Model of an ion on its first red and second blue sidebands with a Stark term: bounds on ⟨a†a⟩

A doublet (σz = ±1, σ₊ = σ₋† = |↑⟩⟨↓|) couples to an untruncated oscillator a. In units of a's quantum,
H = a†a + 0.1σz + 0.5σz a†a + 0.4(aσ₊ + a†σ₋) + 0.6(a†²σ₊ + a²σ₋).
Enclose ⟨a†a⟩ in the lowest of the states that H connects to |0,↓⟩ (no quanta).

Bounds are rounded outwards (lower ones down, upper ones up), and pivots are rounded down. Widths come from the printed numbers.

aσ₊ annihilates |0,↓⟩, and a†²σ₊ and a†σ₋ alternately generate |0,↓⟩, |2,↑⟩, |3,↓⟩, |5,↑⟩, |6,↓⟩, …. In this chain d(n) = ⟨n|H|n⟩ and β(n) = ⟨n−1|H|n⟩², counting sites from 0.
|3j,↓⟩: d(2j) = 3j − 0.1 − 0.5(3j) = 1.5j − 0.1, β(2j) = 0.16(3j).
|3j+2,↑⟩: d(2j+1) = (3j+2) + 0.1 + 0.5(3j+2) = 4.5j + 3.1, β(2j+1) = 0.36(3j+2)(3j+1).
Thus d = −0.1, 3.1, 1.4, 7.6, 2.9, 12.1, 4.4, 16.6, … and β = 0, 0.72, 0.48, 7.2, 0.96, 20.16, 1.44, 39.6, ….

The lowest state is a trial state for H + εa†a, whose lowest level therefore obeys E(ε) ≤ E(0) + ε⟨a†a⟩. So E(0) is needed from above, and E(±ε) from below. The state ψ = (200, −60, 54, −20, 12, −5, 2, −1) has Σψ² = 47090 and Σdψ² = −4000 + 11160 + 4082.4 + 3040 + 417.6 + 302.5 + 17.6 + 16.6 = 15036.7, and the links subtract 2(12000√0.72 + 3240√0.48 + 1080√7.2 + 240√0.96 + 60√20.16 + 10√1.44 + 2√39.6) ≥ 31708.3, so ⟨H⟩ ≤ (15036.7 − 31708.3)/47090 ≤ −0.354. Its own value of a†a, (7200 + 8748 + 2000 + 864 + 200 + 36 + 11)/47090 ≈ 0.405, is no bound.

For ε = 0.05, d(2j) = 1.65j − 0.1 and d(2j+1) = 4.65j + 3.2. For any weight q > 0, a link can lower the energy by at most qψ(n)² + (β/q)ψ(n−1)², by a completed square. So H ≥ diag R, with R(n) = d(n) − q(n) − β(n+1)/q(n+1) and q(0) = 0. The weights q(2j) = 0.1(3j) and q(2j+1) = 1.25(3j+2) give
R(2j) = 1.65j − 0.1 − 0.1(3j) − 0.288(3j+1) = 0.486j − 0.388,
R(2j+1) = 4.65j + 3.2 − 1.25(3j+2) − 1.6 = 0.9j − 0.9.
Beyond site 7, R(n) ≥ R(8) = 1.556 ≥ x = −0.3376, so there the pivots of H − x, eliminated inwards by p(n) = d(n) − x − β(n+1)/p(n+1), are at least q(n). From q(8) = 1.2, rounding down:
p(7): 17.4876 − 1.92/1.2 → 15.8876
p(6): 5.1876 − 39.6/15.8876 → 2.695
p(5): 12.8376 − 1.44/2.695 → 12.3032
p(4): 3.5376 − 20.16/12.3032 → 1.899
p(3): 8.1876 − 0.96/1.899 → 7.682
p(2): 1.8876 − 7.2/7.682 → 0.9503
p(1): 3.5376 − 0.48/0.9503 → 3.0324
p(0): 0.2376 − 0.72/3.0324 → 0.0001
All are positive, so E(0.05) ≥ −0.3376.

For ε = −0.05, d(2j) = 1.35j − 0.1 and d(2j+1) = 4.35j + 3. The same q gives R(2j) = 0.186j − 0.388 and R(2j+1) = 0.6j − 1.1. Beyond site 7, R(n) ≥ R(8) = 0.356 ≥ x = −0.3806, and from q(8) = 1.2:
p(7): 16.4306 − 1.92/1.2 → 14.8306
p(6): 4.3306 − 39.6/14.8306 → 1.6604
p(5): 12.0806 − 1.44/1.6604 → 11.2133
p(4): 2.9806 − 20.16/11.2133 → 1.1827
p(3): 7.7306 − 0.96/1.1827 → 6.9188
p(2): 1.6306 − 7.2/6.9188 → 0.5899
p(1): 3.3806 − 0.48/0.5899 → 2.5669
p(0): 0.2806 − 0.72/2.5669 → 0.0001
So E(−0.05) ≥ −0.3806.

Hence ⟨a†a⟩ ≥ (−0.3376 + 0.354)/0.05 = 0.328 and ⟨a†a⟩ ≤ (−0.354 + 0.3806)/0.05 = 0.532. With more digits in the energies, and ⟨a†a⟩ ≈ 0.402 as the scale:
last site kept | ε | lower | upper | width/⟨a†a⟩
3 | ±0.1 | 0.20 | 1.11 | 2.3
3 | ±0.01 | −1.09 | 2.14 | 8.0
3 | ±0.001 | −15.4 | 16.4 | 79
7 | ±0.1 | 0.29 | 0.82 | 1.3
7 | ±0.01 | 0.383 | 0.425 | 0.10
7 | ±0.001 | 0.369 | 0.437 | 0.17
13 | ±0.1 | 0.29 | 0.81 | 1.3
13 | ±0.01 | 0.385 | 0.421 | 0.090
13 | ±0.001 | 0.4007 | 0.4043 | 0.0090

The curvature −E″(0) ≈ 3.5 adds about 3.5|ε| to the width at small ε, while errors in the energies are divided by |ε|. From the row with last site 13 and ε = ±0.001, 0.4007 ≤ ⟨a†a⟩ ≤ 0.4043.